Certifying the spin gap of a C₉H₇ cation with one square and one heptagon in the Pariser–Parr–Pople model

The neutral parent is C₉H₇, with the SMILES [CH]1C=CC2=C(C=C1)C=C2. Its nine carbons, numbered in that order, have one π orbital each, and the 10 bonds are 1–2–…–7, 8–9, 1–7, 4–9 and 5–8. The Hamiltonian is H = −t Σ hᵢⱼ + U Σ nᵢ↑nᵢ↓ + Σ Vᵢⱼ(nᵢ − 1)(nⱼ − 1), where hᵢⱼ = Σσ (c†ᵢσ cⱼσ + h.c.) hops along a bond. Here t = 2.4 eV and U = 11.26 eV. The geometry is idealized as flat, with bonds of 1.4 Å and regular rings. The last sum has each pair of atoms once. At r Å apart, Vᵢⱼ is Ohno's form U/√(1 + (Ur/14.4)²) rounded to 0.01 eV, which at the shortest distances gives 7.59 eV at 1.40 Å, 6.11 eV at 1.98 Å and 5.09 eV at 2.523 Å.

For eight π electrons in this finite lattice model, E(S) is the lowest energy with total spin S. Which spin lies lowest, and by how much?

Bounds are rounded outwards (lower ones down, upper ones up). Gaps and percentages come from the rounded numbers.

The Hückel levels are −5.623, −3.883, −3.127, −1.130, 0, 1.483, 2.400, 4.353 and 5.527 eV, so eight free electrons close a shell below a gap of 1.130 eV. Atom by atom, the frontier orbitals are (0.39, 0.09, −0.35, −0.25, −0.25, −0.35, 0.09, 0.48, 0.48) at −1.130 eV and (0, 0.41, 0, −0.41, 0.41, 0, −0.41, 0.41, −0.41) at 0 eV. The table has the first four of the five possible spins.

S | multiplets | free electrons | E(S) ≤ (Lanczos vector)
0 | 5,292 | −27.53 | −22.135
1 | 7,560 | −26.40 | −21.346
2 | 2,700 | −21.79 | −17.523
3 | 315 | −15.50 | −12.817

The trial states suggest Δ = E(1) − E(0) ≈ 0.789 eV, but a positive lower bound on Δ needs a lower bound on E(1) above −22.135 eV. We minimize ⟨H⟩ over moments for which ⟨A†B⟩ is a positive semidefinite matrix, and verify the dual solution in interval arithmetic. The sector enters as ⟨A†Z⟩ = 0 for Z = Σnᵢ − 8 and the total Sᶻ − S and S⁺, which annihilate a multiplet's top state. Moments are averaged over the symmetry (2↔7, 3↔6, 4↔5, 8↔9). Rung 0 draws A and B from 1, cᵢσ, nᵢ, nᵢ↑nᵢ↓, cᵢ↑cᵢ↓ and the spins Sᵢ, and each later rung adds a family, all together with adjoints, spin-rotated images and i ↔ j.

rung | added | moments | seconds | E(0) ≥ | E(1) ≥ | Δ ≥ | Δ ≤
0 | – | 146 and 263 | 0.3 | −29.225 | −28.134 | −5.999 | 7.879
1 | nᵢ↓cᵢ↑ on the 9 atoms | 202 and 375 | 0.4 | −26.361 | −25.441 | −3.306 | 5.015
2 | c†c and cc on all 36 pairs (the D, Q and G conditions) | 1110 and 2811 | 63 | −22.510 | −21.674 | 0.461 | 1.164
3 | Sᶻᵢcⱼ↑ + S⁻ᵢcⱼ↓ on the 10 bonds | 1267 and 3125 | 72 | −22.509 | −21.673 | 0.462 | 1.163
4 | nᵢcⱼ↑ on the 10 bonds | 1562 and 3730 | 91 | −22.497 | −21.662 | 0.473 | 1.151

Rung 2 is the first to prove Δ > 0, and the last bracket is 86% as wide as the expected gap. For the other spins, rung 1 without the condition on S⁺ gives E(S) ≥ −21.541 eV for all S ≥ 2. So the ground state is a singlet, and these bounds put every other spin at least 0.473 eV higher. The differences of each rung's two lower bounds, 0.920, 0.836, 0.836 and 0.835 eV from rung 1 on, are only estimates. At rung 1, a rotation-invariant mixture with only ⟨S²⟩ ≥ 2 has 202 moments and gives E(1) ≥ −26.361 eV, a loss of 0.920 eV. Keeping Sᶻ = 1 but dropping the condition on S⁺ gives −25.441 eV, with no loss at these digits.

Some uncertified moments at rung 4, beside the symmetry-averaged trial states', are:

moment | S = 0, optimum | S = 0, trial | S = 1, optimum | S = 1, trial
⟨Sᶻ₁⟩ | 0.000 | 0.000 | 0.062 | 0.054
⟨Sᶻ₂⟩ | 0.000 | 0.000 | 0.083 | 0.079
⟨Sᶻ₃⟩ | 0.000 | 0.000 | 0.040 | 0.035
⟨Sᶻ₄⟩ | 0.000 | 0.000 | 0.110 | 0.112
⟨Sᶻ₈⟩ | 0.000 | 0.000 | 0.237 | 0.247
⟨h₁₂⟩ | 1.212 | 1.243 | 1.160 | 1.182
⟨h₂₃⟩ | 1.147 | 1.159 | 1.214 | 1.242
⟨h₃₄⟩ | 1.268 | 1.308 | 1.114 | 1.130
⟨h₄₅⟩ | 0.986 | 1.024 | 0.606 | 0.610
⟨h₄₉⟩ | 0.511 | 0.451 | 1.018 | 1.027
⟨h₈₉⟩ | 1.537 | 1.635 | 0.788 | 0.783
electrons per orbital at −3.127 | 1.913 | 1.927 | 1.911 | 1.936
electrons per orbital at −1.130 | 1.768 | 1.854 | 0.999 | 0.998
electrons per orbital at 0.000 | 0.183 | 0.107 | 0.970 | 0.982
electrons per orbital at 1.483 | 0.117 | 0.093 | 0.100 | 0.069

For the plain Hubbard model on the same graph, in units of t, the first rungs give these lower bounds on Δ.

model | E(0) ≤ | E(1) ≤ | difference | rung 1 | rung 2
Hubbard, U = 1t | −9.842 | −9.478 | 0.364 | 0.222 | 0.342
Hubbard, U = 2t | −8.530 | −8.217 | 0.313 | −0.133 | 0.219
Hubbard, U = 4t | −6.683 | −6.406 | 0.277 | −0.754 | −0.094